A Delsarte–Yudin test of an eigenspace embedding of the affine polar graph VO⁺(6, 2) as a ground state of 1/r⁶ on S²⁷

N = 64 classical particles lie on the unit sphere in ℝ²⁸, and r is the chord between two. The energy E sums 1/r⁶ over all 2016 pairs, and E₀ is its minimum. The candidate is the vertices of the affine polar graph VO⁺(6, 2), which is distance-regular with intersection array {35, 16; 1, 20}, projected on the eigenspace −5 of its adjacency matrix and normalized.

Bounds are rounded outwards (lower ones down, upper ones up). Unlike other decimals, differences from a bound (also as percentages) use its printed value.

A vertex has 35, 28 others at graph distances 1, 2. The eigenvalue equation for the inner products t_i at distance i reads 35t₁ = −5, 1 + 18t₁ + 16t₂ = −5t₁, so they are −1/7, 1/7. Their squares sum to 16/7 over all vertices, which confirms the dimension 64/(16/7) = 28.

With t = x·y = 1 − r²/2, a pair has f(t) = 1/(2 − 2t)³. The zonal polynomials of S²⁷ are P₁ = t, P₂ = (28t² − 1)/27, P₃ = (10t³ − t)/9, P₄ = (320t⁴ − 60t² + 1)/261, … Decimals are calculated from unrounded values, and then rounded.
t | partners n | f | P₂ | P₃ | P₄
−1/7 | 35 | 343/4096 | −1/63 | 13/1029 | −73/208887
1/7 | 28 | 343/1728 | −1/63 | −13/1029 | −73/208887
So E/N = ½ Σ n f = 938791/221184. The candidate's structure factors S_k = 1 + Σ n P_k are S₁ = 0, S₂ = 0, S₃ = 160/147, S₄ = 9728/9947, so it's a 2-design. Any configuration's S_k are sums of squares, and for h = Σ c_k P_k,
2E/N = 64c₀ − h(1) + Σ n (f − h) + Σ_(k≥1) c_k S_k.
A bound needs h ≤ f and c₁, c₂, … ≥ 0.

Interpolating f at its own −1/7, −1/7, 1/7, 1/7 gives Newton coefficients 343/4096, 7203/32768, 0.63639, 1.363, and h = 0.15384 + 0.51013 P₁ + (420175/524288) P₂ + 1.2267 P₃. It proves E₀/N ≥ 3.576, and misses the candidate by (c₃S₃)/2 ≈ 0.668.

In an ideal 3-design, the 63 partners would have Σt = −1, Σt² = 9/7, Σt³ = −1. Gauss quadrature puts them at the roots of 245t² + 189t − 2, that is at −0.7819, 0.0104, with weights 2.09, 60.91. Let h touch f nearby. The divided differences of f at −2/3, −2/3, 0, 0 are
order 0: 27/1000, 27/1000, 1/8, 1/8
order 1: 243/5000, 147/1000, 3/8
order 2: 369/2500, 171/500
order 3: 729/2500
Newton's products expand as
t + 2/3 = 2/3 + P₁
(t + 2/3)² = 121/252 + (4/3) P₁ + (27/28) P₂
(t + 2/3)²t = 1/21 + (49/90) P₁ + (9/7) P₂ + (9/10) P₃
So h = 10091/70000 + (1263/3125) P₁ + (36207/70000) P₂ + (6561/25000) P₃. The slack f − h = (9/5000)(t + 2/3)²t²(267 − 404t + 162t²)/(1 − t)³ is nonnegative on [−1, 1). Hence E₀/N ≥ (64c₀ − h(1))/2 = (64 × 10091/70000 − 166/125)/2, and
3.949 ≤ E₀/N ≤ 4.245.

These bounds differ by 0.296, which is 35% of the 0.843 saved over random positions. Of the slack, 13.1% comes from t = −1/7, 38.5% from t = 1/7 and 48.4% from S₃. The candidate is not a ground state: numerical descent reaches a verified E/N ≤ 3.992, which is below the candidate's E/N by 0.252, or 85% of the gap. So 3.949 ≤ E₀/N ≤ 3.992.

Lower degrees give 3.75 (degree 1, contacts at −0.016) and 3.92 (degree 2, contacts at −1, 0.005).